The equation of state of the spinless t–V model on a chain with four-rings, hexagons and five sites per cell

Spinless fermions move on an infinite one-dimensional lattice with sites A, B, C, D and E in each cell. Each cell's bonds, with the far end's cell offset in brackets, are of four types:
  α: A–D
  β: B–C, C–E
  γ: B–D, E–D(1)
  δ: B–C(1), C–E(1)
Coordination numbers are 1 for A, 3 for B, D and E, and 4 for C.

  H = Σ_bonds [−t T_ij + V n_i n_j],

with T_ij = c†_i c_j + h.c. and n_i = c†_i c_i. Here t = 1 and V = −1. Let e(n) be the ground-state energy per site at n fermions per site. What do bounds on it prove about the chemical potential, the charge gap at n = 1/5 and phase separation?

Bounds are rounded outwards (lower ones down, upper ones up), and a tiny safety margin can shift even round values. Percentages come from the printed numbers.

Lower bounds come from Anderson's argument. In a symmetry-averaged state equivalent terms have equal means, so one cell of H − μ Σ n_i has the same mean as any cluster operator h with the same total coefficient for each type of term. That mean is at least the lowest level of h over all particle numbers. The equivalent sites are B ~ E. The coefficients are optimized on the sites A0 B0 C0 D0 C1 E1, and then on B0 C0 E0 A1 B1 C1 D1 E1 A2 B2 C2 D2 E2, there with T_ij and n_i n_j allowed on further pairs, in 2 s a point. Sites are named by position, so B1 is site B of cell 1. Upper bounds are from matrix-product states of bond dimension up to 56. The gap between the two is given relative to the energy that the upper bound gains over uncorrelated sites, filled at random.

At n = 1/5, with sites numbered from 1 as listed, the coefficients on six sites, at μ = −1.91, round to
  h = −T_14 − 1.26 T_23 − 0.74 T_56 − 2 T_24 − 1.26 T_25 − 0.74 T_36 − n_1 n_4 − 1.3 n_2 n_3 − 0.7 n_5 n_6 − 2 n_2 n_4 − 1.3 n_2 n_5 − 0.7 n_3 n_6 + 1.91 n_1 + 3.14 n_2 + 0.68 n_6 + 0.96 n_3 + 0.95 n_5 + 1.91 n_4.
With 0, 1, 2, … fermions the lowest levels are about 0.00, −0.967, −0.963, −0.963, −0.58, 0.67, 2.55. The proved minimum gives e ≥ [−0.9671 − 1.91]/5 ≥ −0.5755. A separate certificate, not shown, has less rounded coefficients, and its own minimum over all particle numbers gives −0.5753.

The table's other lower bounds, including all those on 13 sites, come from separate certificates that are not shown. Unless stated otherwise, what follows uses the better lower bound in each row. Each certificate holds at every density, as a line of slope μ below e(n).
n | lower bound, 6 sites | lower bound, 13 sites | upper bound | uncorrelated sites | gap | the better bound's line
1/10 | −0.3197 | −0.2936 | −0.2827 | −0.0140 | 4.1% | −0.066 − 2.276n
1/5 | −0.5753 | −0.5205 | −0.5005 | −0.0560 | 4.5% | −0.0693 − 2.256n
3/10 | −0.7630 | −0.7356 | −0.7036 | −0.1260 | 5.5% | −0.201 − 1.782n
2/5 | −0.9469 | −0.9028 | −0.8778 | −0.2240 | 3.8% | −0.2496 − 1.633n
1/2 | −1.1114 | −1.0636 | −1.0305 | −0.3500 | 4.9% | −0.2956 − 1.536n
3/5 | −1.2469 | −1.1759 | −1.1543 | −0.5040 | 3.3% | −0.5393 − 1.061n
7/10 | −1.3318 | −1.2794 | −1.2658 | −0.6860 | 2.3% | −0.6319 − 0.925n
4/5 | −1.3848 | −1.3494 | −1.3385 | −0.8960 | 2.5% | −0.871 − 0.598n
9/10 | −1.4001 | −1.3914 | −1.3782 | −1.1340 | 5.4% | −1.0332 − 0.398n
Exactly, e(0) = 0 and e(1) = −1.4.

Since e is convex, its slopes on either side of n lie between those of any chords to a lower and a higher density. The best chords give:
  n = 1/10: μ ≥ (−0.2936 − 0)/0.1 ≥ −2.94 and μ ≤ (−0.5005 + 0.2936)/0.1 ≤ −2.06
  n = 1/5: μ ≥ (−0.5205 + 0.2827)/0.1 ≥ −2.38 and μ ≤ (−0.7036 + 0.5205)/0.1 ≤ −1.83
  n = 3/10: μ ≥ (−0.7356 + 0.2827)/0.2 ≥ −2.27 and μ ≤ (−1.0305 + 0.7356)/0.2 ≤ −1.47
  n = 2/5: μ ≥ (−0.9028 + 0.7036)/0.1 ≥ −2.00 and μ ≤ (−1.0305 + 0.9028)/0.1 ≤ −1.27
  n = 1/2: μ ≥ (−1.0636 + 0.7036)/0.2 ≥ −1.80 and μ ≤ (−1.2658 + 1.0636)/0.2 ≤ −1.01
  n = 3/5: μ ≥ (−1.1759 + 1.0305)/0.1 ≥ −1.46 and μ ≤ (−1.2658 + 1.1759)/0.1 ≤ −0.89
  n = 7/10: μ ≥ (−1.2794 + 1.0305)/0.2 ≥ −1.25 and μ ≤ (−1.3385 + 1.2794)/0.1 ≤ −0.59
  n = 4/5: μ ≥ (−1.3494 + 1.2658)/0.1 ≥ −0.84 and μ ≤ (−1.3782 + 1.3494)/0.1 ≤ −0.28
  n = 9/10: μ ≥ (−1.3914 + 1.3385)/0.1 ≥ −0.53 and μ ≤ (−1.4 + 1.3914)/0.1 ≤ −0.08
The charge gap at n = 1/5, the jump of the slope, is at most −1.83 + 2.38 = 0.55. Chords cannot show that it is positive.

If two densities coexist, e is linear between them. That rules out these pairs, and any that enclose them:
  0 and 1/5: mixed with weights 1/2 and 1/2, they have energy at least −0.2603, but e(1/10) ≤ −0.2827;
  1/10 and 2/5: mixed with weights 1/3 and 2/3, they have energy at least −0.6998, but e(3/10) ≤ −0.7036;
  1/5 and 1/2: mixed with weights 2/3 and 1/3, they have energy at least −0.7016, but e(3/10) ≤ −0.7036;
  3/10 and 3/5: mixed with weights 1/3 and 2/3, they have energy at least −1.0292, but e(1/2) ≤ −1.0305;
  2/5 and 7/10: mixed with weights 2/3 and 1/3, they have energy at least −1.0284, but e(1/2) ≤ −1.0305;
  3/5 and 4/5: mixed with weights 1/2 and 1/2, they have energy at least −1.2627, but e(7/10) ≤ −1.2658;
  7/10 and 9/10: mixed with weights 1/2 and 1/2, they have energy at least −1.3354, but e(4/5) ≤ −1.3385;
  4/5 and 1: mixed with weights 1/2 and 1/2, they have energy at least −1.3747, but e(9/10) ≤ −1.3782.

At a given μ the density minimizes e − μn. A line a + sn and a trial value Φ of e − μn then require a + (s − μ)n ≤ Φ.
  At μ = −1.9 the state with n = 3/10 reaches −0.1336, so n ≥ (−0.1336 + 0.0693)/(−2.256 + 1.9) ≥ 0.18 and n ≤ (−0.1336 + 0.2496)/(−1.633 + 1.9) ≤ 0.44.
  At μ = −1.5 the state with n = 1/2 reaches −0.2805, so n ≥ (−0.2805 + 0.2010)/(−1.782 + 1.5) ≥ 0.28 and n ≤ (−0.2805 + 0.5393)/(−1.061 + 1.5) ≤ 0.59.
  At μ = −1.1 the state with n = 7/10 reaches −0.4958, so n ≥ (−0.4958 + 0.2496)/(−1.633 + 1.1) ≥ 0.46 and n ≤ (−0.4958 + 0.8710)/(−0.598 + 1.1) ≤ 0.75.
  At μ = −0.8 the state with n = 7/10 reaches −0.7058, so n ≥ (−0.7058 + 0.5393)/(−1.061 + 0.8) ≥ 0.63 and n ≤ (−0.7058 + 1.0332)/(−0.398 + 0.8) ≤ 0.82.